A ground-state bootstrap for a spin-½ chain of period two with XZZ, YIY and ZX terms

Each cell n ∈ ℤ has two spins ½, with Pauli matrices (Xₙ, Yₙ, Zₙ) and (X′ₙ, Y′ₙ, Z′ₙ), and

H = Σₙ [X′ₙZₙ₊₁Z′ₙ₊₁ + 1.5 YₙYₙ₊₁ − Z′ₙXₙ₊₁].

Without a trial state, bound ⟨YₙYₙ₊₁⟩ and the energy per cell, e, in every translation-invariant ground state.

Bounds are rounded outwards (lower ones down, upper ones up). Widths and percentages come from the printed bounds.

A ground state is stationary and no local operator A can lower its energy, so ⟨[H, A]⟩ = 0 and ⟨A†[H, A]⟩ ≥ 0. For example,

[H, Xₙ] = 2i(−1.5Yₙ₋₁Zₙ − 1.5ZₙYₙ₊₁ + X′ₙ₋₁YₙZ′ₙ),
[H, Zₙ] = 2i(Z′ₙ₋₁Yₙ + 1.5Yₙ₋₁Xₙ + 1.5XₙYₙ₊₁),
[H, X′ₙ] = 2i(−Y′ₙXₙ₊₁ + X′ₙ₋₁ZₙY′ₙ),
[H, Z′ₙ] = 2i(−Y′ₙZₙ₊₁Z′ₙ₊₁).

A semidefinite program over locally translation-invariant density matrices on five spins (ordered 1, 1′, 2, …) gives only ⟨YₙYₙ₊₁⟩ ≥ −1. Each line adds one equation, or the real part of one inequality, rescaled and with its strings translated to the origin. It was picked for its gain and brevity, from up to 12 violated ones tried at that step. Its value at the previous optimum and the program's new bound follow. Any last steps that gained almost nothing are left out.
- A = Z₂ − 3iZ′₁Y₂: ⟨10Z′₁X₂ − 3Y₁Y₂⟩ ≥ 6 (was 3.00), and now ⟨YₙYₙ₊₁⟩ ≥ −0.915.
- A = Y₁Z′₁Z₂: ⟨3Z′₁X₂ + 2Y₁Y₂ − 2Y₁Y′₁Z′₂ − 2X′₁X₂Z₃ − 2Z′₁Z₂Z′₂Z₃ + 3Y₁Z′₁X₂Y₃⟩ = 0 (was −0.61), and still ⟨YₙYₙ₊₁⟩ ≥ −0.915.
- A = Z′₁: ⟨X′₁Z₂Z′₂⟩ ≤ 0 (was 0.09), and now ⟨YₙYₙ₊₁⟩ ≥ −0.911.

Starting afresh from ⟨YₙYₙ₊₁⟩ ≤ 1:
- A = Z₂ − iZ′₁Y₂: ⟨2Z′₁X₂ − 3Y₁Y₂⟩ ≥ 2 (was −3.00), and now ⟨YₙYₙ₊₁⟩ ≤ 0.001.
- A = Y₁Z′₁Z₂: ⟨3Z′₁X₂ + 2Y₁Y₂ − 2Y₁Y′₁Z′₂ − 2X′₁X₂Z₃ − 2Z′₁Z₂Z′₂Z₃ + 3Y₁Z′₁X₂Y₃⟩ = 0 (was 3.00), and now ⟨YₙYₙ₊₁⟩ ≤ −0.061.

Starting afresh from e ≤ 2.369:
- A = 2Y₂ + iZ′₁Z₂: ⟨5Z′₁X₂ − 3Y₁Y₂ − 5X′₁Z₂Z′₂ + 4Y′₁Y₂Z′₂⟩ ≥ 4 (was −13.51), and now e ≤ 0.001.
- A = 2Z′₁ + X₂: ⟨3Y₁Y₂ + 5X′₁Z₂Z′₂ + 4Y′₁Y₂Z′₂⟩ ≤ 0 (was 3.95), and still e ≤ 0.001.
- A = Z₂ − iZ′₁Y₂: ⟨2Z′₁X₂ − 3Y₁Y₂⟩ ≥ 2 (was −1.62), and now e ≤ −0.913.

The state may be averaged over complex conjugation and over the Pauli strings that commute with H, which settles many equations. With the remaining ones that fit the window (for single strings A within it), and the inequalities of all A on k adjacent spins, the bounds are as follows. Widths are those of e, relative to the estimate |e| ≈ 2.03068 from the trial state below.

spins | k | equations | ⟨YₙYₙ₊₁⟩ | e | width / |e| | time
4 | 1 | 0 | −1 to 0.317 | −2.501 to 0.001 | 123% | 0.07 s
5 | 2 | 1 | −0.909 to −0.065 | −2.369 to −1.007 | 67% | 0.1 s
6 | 3 | 3 | −0.777 to −0.184 | −2.150 to −1.624 | 26% | 0.2 s
7 | 4 | 15 | −0.744 to −0.274 | −2.118 to −1.728 | 19% | 0.9 s

A matrix-product state of bond dimension 32 has ⟨YₙYₙ₊₁⟩ = −0.6233 and proves e ≤ −2.03068. On seven spins:

conditions | ⟨YₙYₙ₊₁⟩
equations only | −0.935 to 0.935
equations, k = 1 | −0.935 to 0.164
equations, k = 2 | −0.821 to −0.147
equations, k = 3 | −0.768 to −0.247
equations, k = 4 | −0.744 to −0.274
e ≤ −2.03068 only | −0.829 to −0.317
equations, k = 4, e ≤ −2.03068 | −0.715 to −0.406

On seven spins positivity alone gives e ≥ −2.118, and commutators add nothing to these digits. Without a trial state, the best bounds are −0.744 ≤ ⟨YₙYₙ₊₁⟩ ≤ −0.274 and −2.118 ≤ e ≤ −1.728. They come from the first table's row for seven spins. The programs' certificates are not printed.